The bottom of a frustrated band on an infinite decorated chain of four sites per cell

The operator cᵢ† puts a particle on site i. H is the sum of h over all shifts of the site numbers by multiples of 4. Enclose the lowest one-particle energy E₀ for
  (a) h = (2c₁†c₂ − c₁†c₄ − c₂†c₃ − c₃†c₄ + c₃†c₈ + c₄†c₅ − c₄†c₆ + h.c.) + 2c₁†c₁
  (b) h = (−2c₁†c₂ + c₁†c₄ + c₂†c₃ − c₃†c₄ − c₃†c₈ − 2c₄†c₅ − c₄†c₆ + h.c.) − c₂†c₂ − c₃†c₃
  (c) h = (−c₁†c₂ − c₁†c₄ − c₂†c₃ − c₃†c₄ − c₃†c₈ + c₄†c₅ + c₄†c₆ + h.c.) + c₁†c₁ − c₂†c₂ + c₄†c₄
  (d) h = (c₁†c₂ + c₁†c₄ + c₂†c₃ + c₃†c₄ + c₃†c₈ − c₄†c₅ + c₄†c₆ + h.c.)

Bounds, including intermediate ones, are rounded outwards (lower ones down, upper ones up). Percentages come from the rounded numbers as printed.

(a) For amplitudes that gain a phase z = exp(ik) per cell, H becomes
  [2, 2, 0, −1 + z⁻¹]
  [2, 0, −1, −z⁻¹]
  [0, −1, 0, −1 + z]
  [−1 + z, −z, −1 + z⁻¹, 0]
Making every hopping negative can only lower E₀, as replacing ψ by |ψ| shows. The least ratio Hψ/ψ of any positive ψ is then a lower bound (Barta). With all hoppings negative and z = 1, (6, 8, 7, 9) goes to (−22, −28, −26, −34), so E₀ ≥ −34/9 ≥ −3.78.

With the true signs, and x = cos k in [−1, 1], the leading minors of H + 3.1 are
  5.1
  11.81
  31.511
  28.4x² + 35.04x + 18.4341 ≥ 7.6259, least at x ≈ −0.617
The last is never negative and the others are positive, so by Sylvester's criterion E₀ ≥ −3.1. But det(H + 3) = 28x² + 32x + 9 is −0.12 at x = −0.6, so a level lies below −3.

Hence −3.1 ≤ E₀ ≤ −3, a gap of 2.9% of the upper bound's depth below the spectrum's mean (at 1/2). Numerically (uncertified) E₀ ≈ −3.0020, so the lower bound has 98% of the slack.

(b) Now H(z) is
  [0, −2, 0, 1 − 2z⁻¹]
  [−2, −1, 1, −z⁻¹]
  [0, 1, −1, −1 − z]
  [1 − 2z, −z, −1 − z⁻¹, 0]
With all hoppings negative and z = 1, (7, 6, 5, 7) goes to (−33, −32, −25, −37), so E₀ ≥ −16/3 ≥ −5.34.

With the true signs, the leading minors of H + 4.5 are
  4.5
  11.75
  36.625
  34x² + 48.5x + 20.3125 ≥ 3.0165, least at x ≈ −0.713
So E₀ ≥ −4.5. But det(H + 4.4) = 33.6x² + 46.72x + 6.9216 is −9.3184 at x = −0.7, so a level lies below −4.4.

Hence −4.5 ≤ E₀ ≤ −4.4, a gap of 2.6% of the upper bound's depth below the spectrum's mean (at −1/2). Numerically E₀ ≈ −4.4767, so the upper bound has 77% of the slack.

(c) Now H(z) is
  [1, −1, 0, −1 + z⁻¹]
  [−1, −1, −1, z⁻¹]
  [0, −1, 0, −1 − z]
  [−1 + z, z, −1 − z⁻¹, 1]
With all hoppings negative and z = 1, (6, 9, 8, 9) goes to (−21, −32, −27, −28), so E₀ ≥ −32/9 ≥ −3.56.

With the true signs, the leading minors of H + 2.9 are
  3.9
  6.41
  14.689
  19.6x² + 9.8x + 6.5371 ≥ 5.3121, least at x = −0.25
So E₀ ≥ −2.9. But det(H + 2.8) = 19.2x² + 9.6x + 0.0976 is −1.0544 at x = −0.2, so a level lies below −2.8.

Hence −2.9 ≤ E₀ ≤ −2.8, a gap of 3.3% of the upper bound's depth below the spectrum's mean (at 1/4). Numerically E₀ ≈ −2.8183, so the lower bound has 82% of the slack.

(d) Now H(z) is
  [0, 1, 0, 1 − z⁻¹]
  [1, 0, 1, z⁻¹]
  [0, 1, 0, 1 + z]
  [1 − z, z, 1 + z⁻¹, 0]
With all hoppings negative and z = 1, (3, 3, 3, 4) goes to (−11, −10, −11, −15), so E₀ ≥ −15/4 = −3.75.

With the true signs, the leading minors of H + 3 are
  3
  8
  21
  16x² + 12x + 6 ≥ 3.75, least at x = −0.375
So E₀ ≥ −3. But det(H + 2.9) = 15.6x² + 11.6x + 0.2581 is −1.8859 at x = −0.4, so a level lies below −2.9.

Hence −3 ≤ E₀ ≤ −2.9, a gap of 3.4% of the upper bound's depth below the spectrum's mean (at 0). Numerically E₀ ≈ −2.9354, so the lower bound has 65% of the slack.